Casimir inequalities for a spin-(½, 1, ½, ½) Heisenberg strip with four sites, one pentagon and one hexagon per cell

Each cell n ∈ ℤ has spins aₙ, bₙ, cₙ and dₙ of lengths ½, 1, ½ and ½ (ħ = 1), and

H = Σₙ [aₙ·bₙ + aₙ·dₙ + bₙ·aₙ₊₁ + cₙ·bₙ₊₁ + cₙ·cₙ₊₁ + dₙ·cₙ₊₁].

Bound the ground-state energy per cell, e, in exact rationals by adding angular momenta.

Bounds and percentage ranges are rounded outwards (lower ends down, upper ends up), but a fraction's decimal after ≈ is rounded to the nearest. The gap and percentages come from the printed bounds.

Averaged over n, let x = ⟨aₙ·bₙ⟩, y = ⟨aₙ·dₙ⟩, z = ⟨bₙ·aₙ₊₁⟩, u = ⟨cₙ·bₙ₊₁⟩, v = ⟨cₙ·cₙ₊₁⟩ and w = ⟨dₙ·cₙ₊₁⟩, so that e = x + y + z + u + v + w. A block here is two groups of spins, with one coupling inside each and one between them. The pairs in a group of total length A add up to [A(A + 1) − Σs(s + 1)]/2, and groups of lengths A ≥ B have a scalar product in [−B(A + 1), AB]. A block's lowest level is a linear inequality on the means, and a linear program combines these.

Single bonds give x ≥ −1, y ≥ −3/4, z ≥ −1, u ≥ −1, v ≥ −3/4 and w ≥ −3/4, so e ≥ −1 − 3/4 − 1 − 1 − 3/4 − 3/4 = −21/4 = −5.25.

Blocks of three spins:
- a₂·(b₁ + b₂) ≥ −½×(2 + 1), so x + z ≥ −3/2 (the last optimum had −2).
- d₁·(a₁ + c₂) ≥ −½×(1 + 1), so y + w ≥ −1 (was −3/2).
- c₁·(b₂ + c₂) ≥ −½×(3/2 + 1), so u + v ≥ −5/4 (was −7/4).
Then e = (x + z) + (y + w) + (u + v) ≥ −3/2 − 1 − 5/4 = −15/4 = −3.75. An optimal point is x = −3/4, y = −1/2, z = −3/4, u = −3/4, v = −1/2, w = −1/2.

Blocks of four spins:
- a₂·(b₁ + b₂ + d₂) ≥ −½×(5/2 + 1), so x + y + z ≥ −7/4 (was −2).
- c₂·(c₁ + d₁ + b₃) ≥ −½×(2 + 1), so u + v + w ≥ −3/2 (was −7/4).
Then e = (x + y + z) + (u + v + w) ≥ −7/4 − 3/2 = −13/4 = −3.25. An optimal point is x = −1/2, y = −1/4, z = −1, u = −2/3, v = −5/12, w = −5/12. Such blocks of five or six gain nothing in x, y, z, u, v and w alone.

All two-group blocks of up to six among nine consecutive spins (ordered a₁, b₁, c₁, d₁, a₂, …), with 32 unknowns, give e ≥ −2.9805 from 17 inequalities, a separate certificate that is not printed.

From above, take products of blocks in which two groups at full length are coupled to their least total spin. The projection theorem gives the moments, and a bond between blocks has their product. Periods of 1 and 2 cells were searched.
- Single spins, repeated every cell: point a₁, c₁ up and b₁, d₁ down. Then x = −1/2, y = −1/4, z = −1/2, u = −1/2, v = 1/4 and w = −1/4, so e ≤ −7/4 = −1.75.
- Pairs, repeated every cell: couple b₂ with c₁ to total spin ½, pointing down, so that ⟨c₁·b₂⟩ = −1, ⟨bᶻ₂⟩ = −2/3 and ⟨cᶻ₁⟩ = 1/6; point a₁ up and d₁ down. Then x = −1/3, y = −1/4, z = −1/3, u = −1, v = 1/36 and w = −1/12, so e ≤ −71/36 ≈ −1.9722.
- Up to five spins, repeated every two cells: couple c₁ + a₂ + a₃ (spin 3/2) with b₂ to total spin ½, pointing up, so that, for example, ⟨c₁·b₂⟩ = −5/6, ⟨cᶻ₁⟩ = 5/18 and ⟨bᶻ₂⟩ = −1/3; couple d₁ + b₃ (spin 3/2) with c₂ to total spin 1, pointing down, so that ⟨d₁·c₂⟩ = −5/12, ⟨c₂·b₃⟩ = −5/6, ⟨dᶻ₁⟩ = −5/12, ⟨bᶻ₃⟩ = −5/6 and ⟨cᶻ₂⟩ = 1/4; point d₂ down. Then x = (−25/108 − 5/6)/2 = −115/216, y = (−25/216 − 5/36)/2 = −55/432, z = (−25/108 − 5/6)/2 = −115/216, u = −5/6, v = 5/72 and w = (−5/12 − 5/36)/2 = −5/18, so e ≤ −965/432 ≈ −2.2338.

Numerically, locally translation-invariant density matrices on 10 spins certify e ≥ −2.848 (0.9 s for the best cluster tried), and a matrix-product state of bond dimension 32 certifies e ≤ −2.752 (1 s). The gap between the rational bounds −2.9805 (from all two-group blocks) and −965/432 is 0.747, about 27% of |e| ≈ 2.752. By the numerical bounds, the rational lower bound's own error is 17 to 31% of that gap.

The matrix-product state has x = −0.630, y = −0.298, z = −0.621, u = −0.729, v = −0.035 and w = −0.439 (uncertified). Its excess over −13/4 is the sum of each inequality's slack times its multiplier:

inequality | slack | multiplier | product
x + y + z ≥ −7/4 | 0.201 | 1 | 0.201
u + v + w ≥ −3/2 | 0.297 | 1 | 0.297

These products, from the rounded means, add up to 0.498.

With coupling J on the w bonds, e = x + y + z + u + v + Jw. Leaving out the uncoupled pairs, the inequalities above give:

J | optimal x, y, z, u, v, w | e ≥
0 to 1 | −1/2, −3/4, −1/2, −1, −1/4, −1/4 | −3 − (1/4)J
1 to 4 | −1, −1/4, −1/2, −1/2, −1/4, −3/4 | −5/2 − (3/4)J